Exactly solvable pieces for the mixed-spin (1, 5/2) Heisenberg model on a bond-depleted simple cubic lattice, J = (1, 1/4)

Spins 1 (A sites) and 5/2 (B sites) sit on an infinite simple cubic lattice with 1/4 of its bonds removed. Its 3D cell has four sites (A, B1 to B3), and B1(0,1,1) is B1 shifted by (0,1,1) cells. Each cell's nine bonds form two symmetry classes:
class 1, J₁ = 1: A–B1, A–B1(0,1,1), A–B2, A–B2(−1,−1,0), A–B3(−1,0,0), A–B3(0,0,1) (making separate nets)
class 2, J₂ = 1/4: B1–B2(0,−1,0), B1–B3, B2–B3 (making chains)
H = Σ J Sᵢ·Sⱼ counts each bond once, with ħ = 1. Bound the ground-state energy per site, e.

Decimal bounds are rounded outwards (lower ones down, upper ones up). Gaps and percentages come from the printed numbers.

Let cₖ be the mean of ⟨S·S⟩ over class k. The classes have 3/2 and 3/4 bonds per site, so e = (3/2)c₁ + (3/16)c₂. An operator inequality on a small piece, averaged over its symmetry copies, constrains c₁ and c₂ in any state. Minimizing e under such constraints gives a lower bound. A piece's sites are numbered as listed, and a sum of spins shares its letter with its quantum number.

Single bonds allow −7/2 ≤ c₁ ≤ 5/2 for spins 1 and 5/2 and −35/4 ≤ c₂ ≤ 25/4 for spins 5/2 and 5/2, so e ≥ −441/64, with the optimum c = (−7/2, −35/4).

Stars.
(a) On the four-arm star {B1, A, A(0,−1,−1), B3, B2(0,−1,0)}, K = S₂+S₃+S₄+S₅ and T = S₁+K give S₁·K = (1/2)T(T+1) − (1/2)K(K+1) − 35/8, with minimum −20 at (K, T) = (7, 9/2) (next −35/2 at (6, 7/2), then −15 at (5, 5/2)). Its bonds 1–2, 1–3 (class 1) and 1–4, 1–5 (class 2) give 2c₁ + 2c₂ ≥ −20, which the last optimum's −49/2 violates.
(b) On the six-arm star {A, B1, B2, B3(−1,0,0), B3(0,0,1), B1(0,1,1), B2(−1,−1,0)}, K = S₂+…+S₇ and T = S₁+K give S₁·K = (1/2)T(T+1) − (1/2)K(K+1) − 1, with minimum −16 at (K, T) = (15, 14) (next −15 at (14, 13), then −14 at (13, 12)). Its six bonds of class 1 give 6c₁ ≥ −16, which the last optimum's −21 violates.
By (a) and (b), e = (3/32)(2c₁ + 2c₂) + (7/32)(6c₁) ≥ −15/8 − 7/2 = −43/8, now at c = (−8/3, −22/3).

Complete multipartite pieces.
(c) On the square {A, B3, B1, B2} (opposite corners first), K = S₁+S₂, L = S₃+S₄ and T = K+L give K·L = (1/2)T(T+1) − (1/2)L(L+1) − (1/2)K(K+1), with minimum −21 at (K, L, T) = (7/2, 5, 3/2) (next −37/2 at (7/2, 5, 5/2)). Its bonds 1–3, 1–4 (class 1) and 2–3, 2–4 (class 2) give 2c₁ + 2c₂ ≥ −21, which the last optimum's −20 satisfies.
They gain nothing, as c = (−8/3, −22/3) still satisfies the one inequality kept for these pieces.

Trial states give upper bounds.
Put B1 and B2 down and A and B3 up, reversing with each step along the first, second or third axis. Then 6 of 6 and 3 of 3 bonds are antiparallel, so c = (−5/2, −25/4) and e ≤ −315/64 < −4.9218.
On each antiparallel bond, with i up and j down, now apply exp(−2iθ SˣᵢSʸⱼ), and write s = sin θ, u = cos θ. These gates commute, and a partner of spin S shortens a site's mean spin by u^(2S). Summing 2S over a site's partners gives m = 30 (A) and 14 (B1, B2, B3). With g = uᵐ⁻¹, a gated bond's ⟨S·S⟩ is multiplied by gᵢgⱼ + s(gᵢ + gⱼ):
  c₁ = −(5/2)u⁴² − (5/2)su¹³ − (5/2)su²⁹
  c₂ = −(25/4)u²⁶ − (25/2)su¹³
At s = 0.05, c ≈ (−2.6155, −6.6648) and e ≤ −5.1729.

Each row keeps the pieces above it, except in the last column. Gaps run from the exact fractions above to the −5.1729 of the gated state, relative to its magnitude.
pieces added | inequalities kept for these pieces (the strongest for each left side) | e ≥ | gap | e ≥ from these and single bonds
single bonds | 4 | −6.8907 | 33% | −6.8907
stars | 5 | −5.3750 | 3.9% | −5.3750
complete multipartite pieces | 1 | −5.3750 | 3.9% | −6.5625
The last column also rests on:
  for complete multipartite pieces, e = (21/16)c₁ + (3/32)(2c₁ + 2c₂) ≥ −147/32 − 63/32 = −105/16
Of the inequalities kept in all rows together, three aren't printed above, as no bound in the table needs them.

So −5.3750 ≤ e ≤ −5.1729. The gated state leaves slack 1.4394 in (a) and 0.3070 in (b). Multiplied by 3/32 and 7/32, that is 67% and 33% of the gap of 0.2021. With e ≤ −5.1729, the inequalities above force −2.667 ≤ c₁ ≤ −2.512; −7.488 ≤ c₂ ≤ −6.255. Separable pairs have c₁ ≥ −5/2 and c₂ ≥ −25/4, so there are entangled bonds in classes 1 and 2.